Ground-state phase diagram of the Ising model on the edge-decorated honeycomb lattice

The infinite edge-decorated honeycomb lattice has sites (2,0), (0,2) of type A and (3,0), (1,1), (0,3) of type B, repeated with periods (2,2) and (−2,4), with metric R² = x² + xy + y². Each site has a spin σ = ±1, and H = Σ J σᵢσⱼ, counting each pair once, with couplings labelled by symmetry class.

class | R² | example | pairs per site
1 | 1 | (2,0) to (1,1), A–B | 6/5
2 | 3 | (3,0) to (1,1), B–B | 6/5
4 | 7 | (0,2) to (3,0), A–B | 12/5

Bound the ground-state energy per site, E₀, for all real J₁, J₂ and J₄.

With spatial averages C = ⟨σᵢσⱼ⟩, the energy per site is E = (6/5)J₁C₁ + (6/5)J₂C₂ + (12/5)J₄C₄. An inequality that holds in every state of a small cluster can be averaged over all the cluster's symmetry images. That makes it a linear constraint on these moments in any configuration, periodic or not. Below, a, b, c, … are the values on a cluster's sites, in order, and brackets give the classes of their pairs.

On the triangle a (2,0), b (3,0), c (1,1) [ab, ac in class 1; bc in 2], ⟨(b+c−a)²⟩ = 3 − 4C₁ + 2C₂ ≥ 1, as the sum is odd, so L₁ = 1 − 2C₁ + C₂ ≥ 0.
On the triangle a (3,0), b (1,1), c (0,2) [bc in 1; ab in 2; ac in 4], (a−b+c)² ≥ 1 gives L₂ = 1 − C₁ − C₂ + C₄ ≥ 0.
On (2,−1), (3,0), (0,2) [ab in 2; ac, bc in 4], (a+b−c)² ≥ 1 gives L₃ = 1 + C₂ − 2C₄ ≥ 0.
On the sites of L₃, (a+b+c)² ≥ 1 gives L₄ = 1 + C₂ + 2C₄ ≥ 0.
On (2,−1), (3,0), (1,1) [all pairs in class 2], (a+b+c)² ≥ 1 gives L₅ = 1 + 3C₂ ≥ 0.
On the sites of L₂, (b+c−a)² ≥ 1 gives L₆ = 1 + C₁ − C₂ − C₄ ≥ 0.
On the sites of L₁, (a+b+c)² ≥ 1 gives L₇ = 1 + 2C₁ + C₂ ≥ 0.

These enclose a polytope with 8 vertices. As E is linear, its least value at a vertex bounds E₀ from below.

vertex | k with Lₖ = 0 | C₁ | C₂ | C₄ | E
I | 1, 2, 3, 6 | 1 | 1 | 1 | (6J₁ + 6J₂ + 12J₄)/5
II | 1, 3, 5 | 1/3 | −1/3 | 1/3 | (2J₁ − 2J₂ + 4J₄)/5
III | 4, 5, 7 | −1/3 | −1/3 | −1/3 | (−2J₁ − 2J₂ − 4J₄)/5
IV | 2, 4, 6, 7 | −1 | 1 | −1 | (6J₂ − 6J₁ − 12J₄)/5
V | 1, 4, 5 | 1/3 | −1/3 | −1/3 | (2J₁ − 2J₂ − 4J₄)/5
VI | 3, 5, 7 | −1/3 | −1/3 | 1/3 | (4J₄ − 2J₁ − 2J₂)/5
VII | 1, 2, 4 | 1/2 | 0 | −1/2 | (3J₁ − 6J₄)/5
VIII | 3, 6, 7 | −1/2 | 0 | 1/2 | (6J₄ − 3J₁)/5

Periodic structures realize these:
I: σ = +1 everywhere.
II: σ = −1 only where 2x + y ≡ 0 mod 6 (5-site cell).
III: σ = −1 only where x ≡ 1 mod 2 (5-site cell).
IV: σ = +1 on type A and σ = −1 on type B.
V: σ = −1 only where x + y ≡ 0, 1 mod 4 (10-site cell).
VI: σ = −1 only at (2,0), (4,1), (0,2), (0,3), (1,7), with periods (2,2), (6,−6) (10-site cell).
VII: σ = −1 only at (0,−2), (1,−2), (1,1), (4,1), (−1,2), (0,2), (0,3), (3,3), with periods (4,4), (−4,8) (20-site cell).
VIII: σ = −1 only at (0,−2), (2,−1), (3,0), (−2,1), (7,1), (0,2), (1,4), (1,7), with periods (4,4), (−4,8) (20-site cell).

As all 8 are realized, the bound is always exact. A realized vertex is a ground state wherever no adjacent vertex (in brackets) is lower, for example:
II: J₁ + 2J₂ + 2J₄ ≥ 0 (I), J₄ ≤ 0 (V), J₁ ≤ 0 (VI).
III: 2J₂ ≥ J₁ + 2J₄ (IV), J₁ ≥ 0 (V), J₄ ≥ 0 (VI).
IV: J₁ + 2J₄ ≥ 0 (I), J₁ + 2J₄ ≥ 2J₂ (III), 3J₁ + 2J₄ ≥ 2J₂ (VII), J₁ + 6J₄ ≥ 2J₂ (VIII).
V: J₄ ≥ 0 (II), J₁ ≤ 0 (III), J₁ + 2J₂ ≥ 2J₄ (VII).
VI: J₁ ≥ 0 (II), J₄ ≤ 0 (III), 2J₂ + 2J₄ ≥ J₁ (VIII).
VII: J₁ + 2J₂ + 6J₄ ≥ 0 (I), 2J₂ ≥ 3J₁ + 2J₄ (IV), 2J₄ ≥ J₁ + 2J₂ (V).
VIII: 3J₁ + 2J₂ + 2J₄ ≥ 0 (I), 2J₂ ≥ J₁ + 6J₄ (IV), J₁ ≥ 2J₂ + 2J₄ (VI).

The last table starts from the box in which each moment has its own range, and admits the Lₖ by cluster size. It counts the region's vertices and those that a structure realizes. The searches whose results were kept took 0.5 s.

inequalities | vertices | realized | relative volume
none | 8 | 2 | 6.48
up to 3 sites | 8 | 8 | 1.00